The two lowest ¹S levels of charges −1, −1, +3/2 with masses 1, 1, ∞, by a spectral homotopy

Particles 1, 2 and 3 have charges −1, −1, +3/2 and masses 1, 1, ∞, and move in continuous space. The first two are identical, with spin ½. With ħ = 1,
H = p₁²/2 + p₂²/2 − 1.5/r₁ − 1.5/r₂ + 1/r₁₂,
where r₁ and r₂ are measured from particle 3.
The ¹S sector has L = 0, even parity and symmetry in the positions of 1 and 2. Its continuum starts at E∞ = −1.125, the 1s energy of the pair (1, 3). Enclose its lowest levels E₁ ≤ E₂, relative to the binding energies Bₖ = E∞ − Eₖ, taking the bound on E₃ from a homotopy.

Bounds and the final ranges are rounded outwards (lower ends down, upper ends up), but Ritz values along the path to the nearest. Gaps, shortfalls and margins come from the printed numbers, unless stated otherwise.

The start. Dropping 1/r₁₂ leaves the hydrogenic H(0), whose lowest ¹S levels are at least −2.25000 (1s²), −1.40625 (1s2s), −1.25000 (1s3s), −1.19532 (1s4s), −1.17000 (1s5s), −1.15625 (1s6s), −1.14796 (1s7s), −1.14258 (1s8s), −1.13889 (1s9s) and −1.13625 (1s10s).

The homotopy. H(t) = H(0) + t × 1/r₁₂ increases with t, so a lower bound on a level holds for all later t. Each step picks a t at which level j is still under the known bound ρ on level j + 1, and bounds level j by Temple's inequality, Eⱼ ≥ ⟨H⟩ − σ²/(ρ − ⟨H⟩), for a function of 113 terms with variance σ². It starts from H(0)'s level 10 less a small allowance, and rounds each bound down:
t | known | ⟨H(t)⟩ | σ² | new
0.14 | E₁₀ ≥ −1.13626 | −1.136459 | 3.10e-8 | E₉ ≥ −1.13662
0.27 | E₉ ≥ −1.13662 | −1.136920 | 9.94e-8 | E₈ ≥ −1.13726
0.395 | E₈ ≥ −1.13726 | −1.137653 | 1.92e-7 | E₇ ≥ −1.13815
0.52 | E₇ ≥ −1.13815 | −1.138693 | 3.10e-7 | E₆ ≥ −1.13927
0.655 | E₆ ≥ −1.13927 | −1.139940 | 4.63e-7 | E₅ ≥ −1.14064
0.805 | E₅ ≥ −1.14064 | −1.141389 | 6.58e-7 | E₄ ≥ −1.14227
0.975 | E₄ ≥ −1.14227 | −1.143096 | 9.21e-7 | E₃ ≥ −1.14422
So the index falls from 10 to 3, and that level's Ritz value at t = 1 is −1.14158.

The lowest Ritz values along the path, in the homotopy's space of 113 terms:
t | E₁ | E₂ | E₃ | E₄ | E₅
0 | −2.25000 | −1.40625 | −1.25000 | −1.19531 | −1.17000
0.25 | −2.02539 | −1.32638 | −1.21361 | −1.17459 | −1.15664
0.5 | −1.81998 | −1.26022 | −1.18344 | −1.15745 | −1.14561
0.75 | −1.63334 | −1.20711 | −1.15947 | −1.14389 | −1.13691
1 | −1.46528 | −1.16642 | −1.14158 | −1.13390 | −1.13054

Temple and Lehmann. Take the bound on E₃ as ρ = −1.14422. No level lies between E₂ and ρ, so (H − E₂)(H + 1.14422) ≥ 0. Any ψ with ⟨H⟩ < −1.14422 and variance σ² then gives E₂ ≥ ⟨H⟩ − σ²/(−1.14422 − ⟨H⟩). Temple's bound uses the second Rayleigh–Ritz function, and Lehmann's the function that maximizes the right-hand side, among
ψ = P(Ω) exp(−1.5r₁ − 0.42r₂) + P(Ω − 2) exp(−1.7r₁ − 1.7r₂) + (1 ↔ 2),
where each P(n) is any polynomial of degree n in r₁, r₂, r₁₂ (absent for n < 0). For φ = exp(−1.5r₁ − 0.42r₂), with θᵢ the angle at particle i,
Hφ/φ ≈ −1.2132 − 1.08/r₂ + 1/r₁₂,
[H, r₁₂]φ/φ ≈ −2/r₁₂ + 1.5 cos θ₁ + 0.42 cos θ₂,
so a factor 1 + 0.5r₁₂ cancels φ's pole at r₁₂ = 0. The table gives the Ritz upper bound, that function's variance, the two lower bounds, and the gap from Lehmann to Ritz.
Ω | terms | Ritz | σ² | Temple | Lehmann | gap/B₂ | seconds
1 | 4 | −1.1576 | 0.0297 | −3.4 | −1.50 | 8.3 | 0.01
2 | 11 | −1.1656 | 0.00359 | −1.34 | −1.213 | 1.1 | 0.02
3 | 23 | −1.1663 | 5.33e-4 | −1.191 | −1.1756 | 0.22 | 0.05
4 | 42 | −1.1664 | 4.72e-5 | −1.1686 | −1.1675 | 0.027 | 0.1
5 | 69 | −1.166418 | 8.65e-6 | −1.16681 | −1.16663 | 0.0051 | 0.3
6 | 106 | −1.166418 | 2.99e-6 | −1.16656 | −1.166486 | 0.0016 | 0.7
7 | 154 | −1.1664187 | 1.272e-6 | −1.166477 | −1.166447 | 6.8e-4 | 1
At Ω = 2, by the unrounded values, Lehmann gives up about 5.5e-4 in ⟨H⟩ to cut σ² from 0.00359 to 9.97e-4. Interval arithmetic certifies −1.166447 ≤ E₂ ≤ −1.1664187, and the upper bound gives the scale B₂ ≈ 0.04142.

A certificate of 9 terms:
ψ = (1 − 0.22r₂² − 0.076r₂r₁₂ + 0.023r₁₂²) exp(−1.5r₁ − 0.42r₂) + (2 + 1.2r₁₂ − 0.69r₁r₂ + 1.6r₂r₁₂ − 0.42r₁₂²) exp(−1.7r₁ − 1.7r₂) + (1 ↔ 2)
has ⟨H⟩ ≈ −1.16591 and σ² ≈ 2.24e-4. Subtracting 2.24e-4/0.02169 gives E₂ ≥ −1.1763, which is 0.24 B₂ short of the upper bound. Refitting without each term in turn, with unrounded coefficients, multiplies the shortfall by 8.9, 12, 1.4, 1.1, 5.0, 4.4, 2.1, 3.1, 2.1.

What mattered for E₂. With the space at Ω = 6 restricted in one way at a time, the unrounded bounds lie this far from the unrounded Ritz value at Ω = 7, in units of B₂:
restriction | terms | Ritz above | Lehmann below
full space | 106 | 6.6e-7 | 0.0016
without exp(−1.7r₁ − 1.7r₂) | 84 | 2.4e-4 | 0.076
no r₁₂ in P | 37 | 0.021 | 0.32
even powers of r₁₂ in P | 64 | 0.0021 | 0.26
P linear in r₁₂ | 64 | 1.4e-4 | 0.078
P quadratic in r₁₂ | 83 | 3.7e-6 | 0.0060
exact cusps for each exponential | 76 | 2.1e-5 | 0.012

Level 1. The lower bound on E₂, rounded down, now serves as ρ = −1.167, with
ψ = P(Ω) exp(−1.5r₁ − 1.5r₂) + P(Ω − 2) exp(−4.3r₁ − 4.3r₂) + (1 ↔ 2). Its first term has Hφ/φ ≈ −2.25 + 1/r₁₂.
Ω | terms | Ritz | σ² | Temple | Lehmann | gap/B₁ | seconds
0 | 1 | −1.312 | 0.621 | −5.6 | −5.6 | 13 | 0.01
1 | 3 | −1.445 | 0.0836 | −1.75 | −1.58 | 0.40 | 0.01
2 | 8 | −1.4635 | 0.0150 | −1.515 | −1.475 | 0.034 | 0.02
3 | 16 | −1.4650 | 0.00231 | −1.4728 | −1.4669 | 0.0056 | 0.03
5 | 47 | −1.465276 | 6.79e-5 | −1.46551 | −1.465318 | 1.2e-4 | 0.2
7 | 104 | −1.46527903 | 8.53e-7 | −1.4652819 | −1.46527975 | 2.1e-6 | 0.7
At Ω = 2, by the unrounded values, Lehmann gives up about 0.0018 in ⟨H⟩ to cut σ² from 0.0150 to 0.00381. So −1.46527975 ≤ E₁ ≤ −1.46527903, and the upper bound gives the scale B₁ ≈ 0.3403.

A certificate of 8 terms:
ψ = (1 + 0.47r₁₂ + 0.38r₂² − 0.035r₁r₂ − 0.056r₁₂² + 0.083r₂³ − 0.17r₁r₂² + 0.11r₁r₂r₁₂) exp(−1.5r₁ − 1.5r₂) + (1 ↔ 2)
has ⟨H⟩ ≈ −1.46461 and σ² ≈ 0.00154. Subtracting 0.00154/0.29761 gives E₁ ≥ −1.4698, which is 0.013 B₁ short of the upper bound. Refitted without each term in turn, the shortfall grows by factors of 130, 47, 4.9, 1.2, 3.3, 1.8, 5.0, 6.9.

Where the slack in E₁ is. By quadrature, each range of the larger distance holds these shares of the Ritz function's probability and variance:
max(r₁, r₂) | probability at Ω = 5 | σ² at Ω = 2 | σ² at Ω = 5
below 0.3 | 0.1% | 24.1% | 12.3%
0.3 to 0.8 | 6.7% | 26.8% | 41.0%
0.8 to 2 | 56.8% | 33.1% | 35.6%
2 to 5 | 35.7% | 15.3% | 10.0%
above 5 | 0.7% | 0.7% | 1.1%

What the starting level buys:
start at t = 0 | steps in t | E₃ ≥ | margin over E₂'s upper bound, in B₂
E₃ ≥ −1.25 | none | −1.25 | too low
E₄ ≥ −1.19532 | 0.38 | −1.19848 | too low
E₅ ≥ −1.17 | 0.3, 0.595 | −1.17504 | too low
E₆ ≥ −1.15625 | 0.245, 0.48, 0.73 | −1.16242 | 0.097
E₇ ≥ −1.14796 | 0.205, 0.405, 0.605, 0.825 | −1.15481 | 0.28
E₈ ≥ −1.14258 | 0.18, 0.345, 0.515, 0.69, 0.89 | −1.14991 | 0.40
E₉ ≥ −1.13889 | 0.16, 0.305, 0.445, 0.595, 0.755, 0.935 | −1.14657 | 0.48
E₁₀ ≥ −1.13626 | 0.14, 0.27, 0.395, 0.52, 0.655, 0.805, 0.975 | −1.14422 | 0.54
For comparison, Bazley's method, which replaces 1/r₁₂ by the inverse of the matrix of r₁₂ on 10 hydrogenic states, gives E₃ ≥ −1.14288, a margin of 0.57 B₂.

What follows. Far out, the outer particle feels −0.5/r, so B = 0.125/ν² defines an effective quantum number ν. The last 2 columns show how far each lower bound falls short of the best upper one, divided by that level's scale.
k | Bₖ | ν | H(0) | Lehmann
1 | 0.34027903 to 0.34027975 | 0.606 to 0.607 | 2.3 | 2.1e-6
2 | 0.0414187 to 0.0414470 | 1.736 to 1.738 | 5.8 | 6.8e-4